Charge transfer with four strictly correlated electrons on 8 sites of a triangular lattice

A finite lattice model has four electrons, at most one per site. Along two unit vectors at 60°, the sites are A (1,0), B (2,0), C (1,1), D (2,1), E (1,2), F (2,2), G (0,3), H (1,3):

  A B
   C D
    E F
   G H

The Coulomb pair energy 120/r is rounded to w = 120, 69, 60, 45, 40 at squared distances r² = 1, 3, 4, 7, 9. For 0 ≤ x ≤ 0.9 the mean occupations are ρ = A 1 − x, B 1 − x, C 0.5, D 0.7, E 0.3, F 0.4, G x, H 0.1 + x. A plan is a mixture of configurations (lists of occupied sites) with these means, and V(x) is the least mean repulsion of any plan.

The pair energies are
    B   C   D   E   F   G   H
A 120 120  69  60  45  45  40
B     120 120  69  60  45  45
C         120 120  69  69  60
D             120 120  60  69
E                 120 120 120
F                      69 120
G                         120

Lower bounds. For a potential u on the sites, let c be the least of repulsion minus summed u over the 70 configurations. Averaging over a plan gives V(x) ≥ c + Σ u_i ρ_i(x), a line of slope u_G + u_H − u_A − u_B. Each u below is optimal at the stated x, and a configuration that attains c is in brackets.
1. At x = 0, u = (139, 201, 210, 210, 99, 75, 0, 4) has c = 669 − 760 = −91 (ABCD) and Σuρ = 652.1 − 336x, so V ≥ 561.1 − 336x.
2. At x = 0.9, u = (0, 47, 95, 146, 206, 155, 131, 182) has c = 478 − 534 = −56 (ADEH) and Σuρ = 338.7 + 266x, so V ≥ 282.7 + 266x.
3. Lines 1 and 2 cross at x ≈ 0.46, where u = (4, 60, 75, 107, 75, 9, 0, 4) has c = 459 − 171 = 288 (ABDG) and Σuρ = 202.9 − 60x, so V ≥ 490.9 − 60x.
4. Lines 1 and 3 cross at x ≈ 0.25, where u = (64, 120, 135, 167, 113, 83, 0, 18) has c = 558 − 464 = 94 (ABDE) and Σuρ = 437.3 − 166x, so V ≥ 531.3 − 166x.
5. Lines 2 and 3 cross at x ≈ 0.64, where u = (0, 56, 95, 127, 146, 118, 71, 113) has c = 478 − 386 = 92 (ADEH) and Σuρ = 294.7 + 128x, so V ≥ 386.7 + 128x.
6. Lines 1 and 4 cross at x ≈ 0.18, where u = (102, 158, 173, 167, 99, 69, 0, 4) has c = 534 − 502 = 32 (ABCF) and Σuρ = 521.1 − 256x, so V ≥ 553.1 − 256x.
7. Lines 3 and 4 cross at x ≈ 0.38, where u = (42, 98, 113, 145, 113, 61, 0, 18) has c = 558 − 398 = 160 (ABDE) and Σuρ = 358.1 − 122x, so V ≥ 518.1 − 122x.
8. Lines 3 and 5 cross at x ≈ 0.55, where u = (0, 56, 95, 127, 95, 67, 20, 62) has c = 478 − 284 = 194 (ACDH) and Σuρ = 253.9 + 26x, so V ≥ 447.9 + 26x.
9. Lines 2 and 5 cross at x ≈ 0.75, where u = (0, 47, 95, 146, 174, 155, 99, 150) has c = 478 − 470 = 8 (ADEH) and Σuρ = 325.9 + 202x, so V ≥ 333.9 + 202x.
10. Lines 4 and 6 cross at x ≈ 0.24, where u = (102, 158, 173, 167, 113, 83, 0, 18) has c = 534 − 516 = 18 (ABCF) and Σuρ = 532.3 − 242x, so V ≥ 550.3 − 242x.
11. Lines 3 and 7 cross at x ≈ 0.44, where u = (28, 84, 99, 131, 99, 33, 0, 4) has c = 558 − 342 = 216 (ABDE) and Σuρ = 296.5 − 108x, so V ≥ 512.5 − 108x.
12. Lines 5 and 9 cross at x ≈ 0.71, where u = (0, 47, 95, 127, 155, 136, 80, 131) has c = 478 − 413 = 65 (ADEH) and Σuρ = 297.4 + 164x, so V ≥ 362.4 + 164x.
13. Lines 5 and 12 cross at x ≈ 0.68, where u = (0, 56, 95, 136, 155, 136, 80, 131) has c = 478 − 422 = 56 (ADEH) and Σuρ = 312.7 + 155x, so V ≥ 368.7 + 155x.

Upper bounds. At both ends, and wherever the highest line changes, a plan attains it:
x = 0: 0.3 ABCF + 0.3 ABDE + 0.2 ABCD + 0.1 ABDF + 0.1 ABDH costs 0.3·534 + 0.3·558 + 0.2·669 + 0.1·534 + 0.1·463 = 561.1.
Lines 1 and 6, x = 8/80 = 0.1: 0.3 ABCF + 0.3 ABDE + 0.1 ABDG + 0.1 ABDH + 0.1 ACDF + 0.1 BCDH costs 0.3·534 + 0.3·558 + 0.1·459 + 0.1·463 + 0.1·543 + 0.1·534 = 527.5.
Lines 6 and 10, x = 2.8/14 = 0.2: 0.3 ABDE + 0.2 ABDH + 0.2 BCFG + 0.1 ABCF + 0.1 ACDF + 0.1 ACDH costs 0.3·558 + 0.2·463 + 0.2·432 + 0.1·534 + 0.1·543 + 0.1·478 = 501.9.
Lines 10 and 4, x = 19/76 = 0.25: 0.25 ABDE + 0.25 BCFG + 0.2 ABDH + 0.15 ACDH + 0.1 ACDF + 0.05 ABEF costs 0.25·558 + 0.25·432 + 0.2·463 + 0.15·478 + 0.1·543 + 0.05·474 = 489.8.
Lines 4 and 7, x = 13.2/44 = 0.3: 0.2 ABDE + 0.2 ACDH + 0.2 BCFG + 0.1 ABDH + 0.1 ABEF + 0.1 ADFG + 0.1 BCDH costs 0.2·558 + 0.2·478 + 0.2·432 + 0.1·463 + 0.1·474 + 0.1·408 + 0.1·534 = 481.5.
Lines 7 and 11, x = 5.6/14 = 0.4: 0.3 BCFG + 0.2 ADEH + 0.1 ABDE + 0.1 ABDH + 0.1 ACDH + 0.1 ADFG + 0.1 BCDH costs 0.3·432 + 0.2·478 + 0.1·558 + 0.1·463 + 0.1·478 + 0.1·408 + 0.1·534 = 469.3.
Lines 11 and 3, x = 21.6/48 = 0.45: 0.3 BCFG + 0.25 ADEH + 0.15 BCDH + 0.1 ABDH + 0.1 ADFG + 0.05 ACDH + 0.05 ADEG costs 0.3·432 + 0.25·478 + 0.15·534 + 0.1·463 + 0.1·408 + 0.05·478 + 0.05·474 = 463.9.
Lines 3 and 8, x = 43/86 = 0.5: 0.3 ADEH + 0.3 BCFG + 0.1 ACDH + 0.1 ADFG + 0.1 BCDH + 0.1 BDGH costs 0.3·478 + 0.3·432 + 0.1·478 + 0.1·408 + 0.1·534 + 0.1·459 = 460.9.
Lines 8 and 5, x = 61.2/102 = 0.6: 0.3 ADEH + 0.2 BCFG + 0.2 CDGH + 0.1 ADFG + 0.1 BCFH + 0.1 BDGH costs 0.3·478 + 0.2·432 + 0.2·498 + 0.1·408 + 0.1·474 + 0.1·459 = 463.5.
Lines 5 and 13, x = 18/27 = 2/3: 1/3 CDGH + 1/6 ADEH + 1/6 BCFH + 2/15 BEFG + 0.1 ADFG + 1/15 ADGH + 1/30 BDGH costs (1/3)·498 + (1/6)·478 + (1/6)·474 + (2/15)·483 + 0.1·408 + (1/15)·403 + (1/30)·459 = 14161/30.
Lines 13 and 12, x = 6.3/9 = 0.7: 0.4 CDGH + 0.1 ADEH + 0.1 ADFG + 0.1 ADGH + 0.1 BCFH + 0.1 BEFG + 0.1 BEFH costs 0.4·498 + 0.1·478 + 0.1·408 + 0.1·403 + 0.1·474 + 0.1·483 + 0.1·534 = 477.2.
Lines 12 and 9, x = 28.5/38 = 0.75: 0.45 CDGH + 0.2 BEFH + 0.1 ADFG + 0.1 ADGH + 0.05 ADEH + 0.05 BEFG + 0.05 CFGH costs 0.45·498 + 0.2·534 + 0.1·408 + 0.1·403 + 0.05·478 + 0.05·483 + 0.05·507 = 485.4.
Lines 9 and 2, x = 51.2/64 = 0.8: 0.4 CDGH + 0.1 ADEH + 0.1 ADGH + 0.1 BEFG + 0.1 BEFH + 0.1 CFGH + 0.1 DFGH costs 0.4·498 + 0.1·478 + 0.1·403 + 0.1·483 + 0.1·534 + 0.1·507 + 0.1·558 = 495.5.
x = 0.9: 0.3 CDGH + 0.2 CFGH + 0.2 DEGH + 0.1 ADGH + 0.1 BEFH + 0.1 DFGH costs 0.3·498 + 0.2·507 + 0.2·609 + 0.1·403 + 0.1·534 + 0.1·558 = 522.1.
Mixing neighbouring plans attains it in between, so V is exact throughout. Its greatest sag below its end-to-end chord is 78.53, and relative to that the largest gap was 73% with 2 lines, 20% with 3 or 4, 7.7% with 5, 5.9% with 6 or 7, 3.8% with 8, 1.8% with 9 to 11 and 0.29% with 12.

At a kink two potentials are optimal, so their difference stops a combination of counts n from fluctuating:
x | slope | in every optimal plan
0.1 | −336 → −256 | 43n(BD) + 37n(AC) + 6n(F) = 123, and also n(BDF) = 2
0.2 | −256 → −242 | n(EFH) = 1
0.25 | −242 → −166 | n(ABC) = 2
0.3 | −166 → −122 | n(EGH) = 1
0.4 | −122 → −108 | n(G) − n(F) = 0
0.45 | −108 → −60 | n(GH) = 1
0.5 | −60 → 26 | 19n(FH) − 12n(AB) = 7
0.6 | 26 → 128 | n(EFGH) = 2
2/3 | 128 → 155 | 2n(FH) + n(DEG) = 4
0.7 | 155 → 164 | n(BD) = 1
0.75 | 164 → 202 | n(ABC) = 1
0.8 | 202 → 266 | n(EGH) = 2
For any bias b between 26 and 128, V(x) − bx is least at x = 0.6.